CH⁶⁺ at a bond length of 1, 4pπ state: a lower bound for an excited state, by cutting at its nodes

An electron moves around two fixed nuclei on the z axis: A, of charge 6, at z = −0.5, and B, of charge 1, at z = 0.5. Its distances are a from A and b from B. In atomic units, without the constant Coulomb energy between A and B,
  H = −∇²/2 + V, with V = −6/a − 1/b.
Use the prolate spheroidal coordinates λ = a + b and μ = a − b, and let p = λ² − μ², so that λ ≥ 1, −1 ≤ μ ≤ 1 and V = 10μ/p − 14λ/p. The eigenfunctions with angular momentum 1 about the axis can be taken to be (x + iy) times a function of λ times a function of μ. E is the energy of the one with two nodes in λ and no nodes in μ, named here by its united-atom limit. Numerically, E ≈ −1.43197 (computed). The task is to prove E ≥ −1.435 without a basis set.

With the factor x + iy taken out, 0.5p(H + 1.435) acts as the sum of
  L = −(λ² − 1)∂²/∂λ² − 4λ∂/∂λ + 0.7175λ² − 7λ and
  M = −(1 − μ²)∂²/∂μ² + 4μ∂/∂μ + 5μ − 0.7175μ².
Let F be L's eigenvalue with two nodes, and G be M's with no nodes. If −1.435 is replaced by a higher energy, F + G falls, because p > 0, and it vanishes at E. So the claim is that F + G ≥ 0. Numerically F ≈ 1.3333 and G ≈ −1.3047, so the two lower bounds can afford to lose 0.0286 between them.

To bound an eigenvalue with n nodes, cut the range at any n points. Vanishing there is n conditions, so by the min–max principle the eigenvalue is at least the lowest of the pieces' own lowest eigenvalues, for functions that vanish at the cuts. Nothing is lost if the cuts are at the true nodes. By Barta's inequality, a piece's lowest eigenvalue is at least the infimum of w = Lφ/φ, or Mφ/φ, for any smooth φ that is positive inside it. Take φ to be exp(−S) times a factor that vanishes at the cuts, with separate coefficients in S on each piece. Each round works on one variable, and first tries moving its cuts, if any are free to move. If there are none, or that wins back too little of the loss, it adds a term instead. The terms to try are drawn at random from a short list, with some constants sized from the computed mean of λ on its outermost piece. They are judged by the total over the pieces, since moving the cuts can share out a gain. Optimized values are only computed. The losses come from the printed numbers, as does the final percentage, which is rounded up.

A hydrogen-like 4p orbital with this energy has its radial nodes at r ≈ 0.816 and 2.14. At that distance from the axis in the midplane, λ = √(1 + 4r²), so first cut at λ = 1.9 and 4.4. With only λ in S, some piece has no bound (computed), so include ln(λ) too.
On 1 ≤ λ ≤ 1.9, with φ = (1.9 − λ) exp(−αλ − β ln(λ)),
  w = −β(λ² − 1)/λ² + 4β + (4α − 7)λ + 0.7175λ² − 2β(λ² − 1)/(λ(1.9 − λ)) − 2α(λ² − 1)/(1.9 − λ) + 4λ/(1.9 − λ) − (β/λ + α)²(λ² − 1).
The best choice is α ≈ 1.456 and β ≈ −0.1269, for which inf w ≈ 3.48.
On 1.9 ≤ λ ≤ 4.4, with φ = (4.4 − λ)(λ − 1.9) exp(−αλ − β ln(λ)),
  w = −β(λ² − 1)/λ² + 4β + (4α − 7)λ + 0.7175λ² + 2β(6.3 − 2λ)(λ² − 1)/(λ(4.4 − λ)(λ − 1.9)) − (2 + 25.2λ − 10λ²)/((4.4 − λ)(λ − 1.9)) + 2α(6.3 − 2λ)(λ² − 1)/((4.4 − λ)(λ − 1.9)) − (β/λ + α)²(λ² − 1).
The best choice is α ≈ 0.658 and β ≈ 0.757, for which inf w ≈ −0.07.
On λ ≥ 4.4, with φ = (λ − 4.4) exp(−αλ − β ln(λ)),
  w = −β(λ² − 1)/λ² + 4β + (4α − 7)λ + 0.7175λ² + 2β(λ² − 1)/(λ(λ − 4.4)) + 2α(λ² − 1)/(λ − 4.4) − 4λ/(λ − 4.4) − (β/λ + α)²(λ² − 1).
The best choice is α ≈ 0.847 and β ≈ −1.34, for which inf w ≈ −1.37.

μ needs no cut.
On −1 ≤ μ ≤ 1, with φ = exp(−αμ),
  w = −α²(1 − μ²) + (5 − 4α)μ − 0.7175μ².
The best choice is α ≈ 1.13, for which inf w ≈ −1.380.

Round 1. The bounds lose 2.7 on F and 0.075 on G, so work on F. The lowest piece is λ ≥ 4.4. A piece's level rises as it shrinks, so adjust the cuts numerically, towards equal bounds. Rounded, the new cuts are at λ = 2.173 and 4.825, and inf w on the pieces is 1.144, 1.136 and 1.140.

Round 2. The bounds lose 0.20 on F and 0.075 on G, so work on F. An attempt to move the cuts gains little. The piece whose bound is furthest below its own computed level is λ ≥ 4.825, where the best S is about 0.847λ − 1.54 ln(λ), for which w is 21.78, 1.84, 1.43, 4.67 and 12.16 at λ = 5, 6.1, 8.4, 13.9 and 24.9. Try another term in S:
  term | inf w on each piece
  λ² | 1.190, 1.136, 1.140
  1/λ | 1.183, 1.137, 1.751
  1/(1 + λ) | 1.179, 1.136, 1.733
  λ³ | 1.193, 1.136, 1.140
  1/(10 + λ) | 1.189, 1.136, 1.698
On the unbounded piece, λ² or λ³ would send w to −∞, so neither is ever used there, and the last entry in such a row is just the old bound.
Keep 1/λ, which has the highest total, so that S = αλ + β ln(λ) + γ/λ.

Round 3. The bounds lose 0.20 on F and 0.075 on G, so work on F. The lowest piece is 2.173 ≤ λ ≤ 4.825. A piece's level rises as it shrinks, so adjust the cuts numerically, towards equal bounds. Rounded, the new cuts are at λ = 2.1532 and 4.763, and inf w on the pieces is 1.3217, 1.3207 and 1.3215.

Round 4. The bounds lose 0.013 on F and 0.075 on G, so work on G. The best S is about 1.126μ, for which w is −1.268, −1.378, −1.268, −0.981 and −0.519 at μ = −0.9, −0.5, 0, 0.4 and 0.8. Try another term in S:
  term | inf w
  ln(2 − μ) | −1.3220
  ln(1 + μ²) | −1.3283
  1/(2 + μ) | −1.3523
  1/(2 − μ) | −1.3448
Keep ln(2 − μ), so that S = αμ + β ln(2 − μ).

Round 5. The bounds lose 0.013 on F and 0.017 on G, so work on G. The best S is about 0.964μ − 0.437 ln(2 − μ), for which w is −1.295, −1.322, −1.289, −1.236 and −1.235 at μ = −0.9, −0.5, 0, 0.4 and 0.8. Try another term in S:
  term | inf w
  ln(1 + μ²) | −1.3143
  1/(2 − μ) | −1.3051
  1/(2 + μ) | −1.3152
Keep 1/(2 − μ), so that S = αμ + β ln(2 − μ) + γ/(2 − μ).

The bounds are now about 1.3207 and −1.3051, whose sum is safely positive. So it is enough to prove F ≥ 1.31 and G ≥ −1.31. On each piece, try subsets of the terms, and keep the fewest that leave room for rounding. Round their coefficients one at a time, optimizing the rest again. With these rounded coefficients, each piece's inequality is one for a polynomial on an interval, and is proved by Bernstein subdivision:
  1 ≤ λ ≤ 2.1532: φ = (2.1532 − λ) exp(−S) with S = 1.448λ − 0.8 ln(λ) − 0.4/λ gives w ≥ 1.31
  2.1532 ≤ λ ≤ 4.763: φ = (4.763 − λ)(λ − 2.1532) exp(−S) with S = 0.8447λ − 0.12 ln(λ) − 0.06/λ gives w ≥ 1.31
  λ ≥ 4.763: φ = (λ − 4.763) exp(−S) with S = 0.813λ − 0.47 ln(λ) + 6/λ gives w ≥ 1.31
  −1 ≤ μ ≤ 1: φ = exp(−S) with S = 0.87μ − 0.8 ln(2 − μ) − 0.3/(2 − μ) gives w ≥ −1.31
Hence F + G ≥ 0, and E ≥ −1.435, which is within 0.22% of the computed E.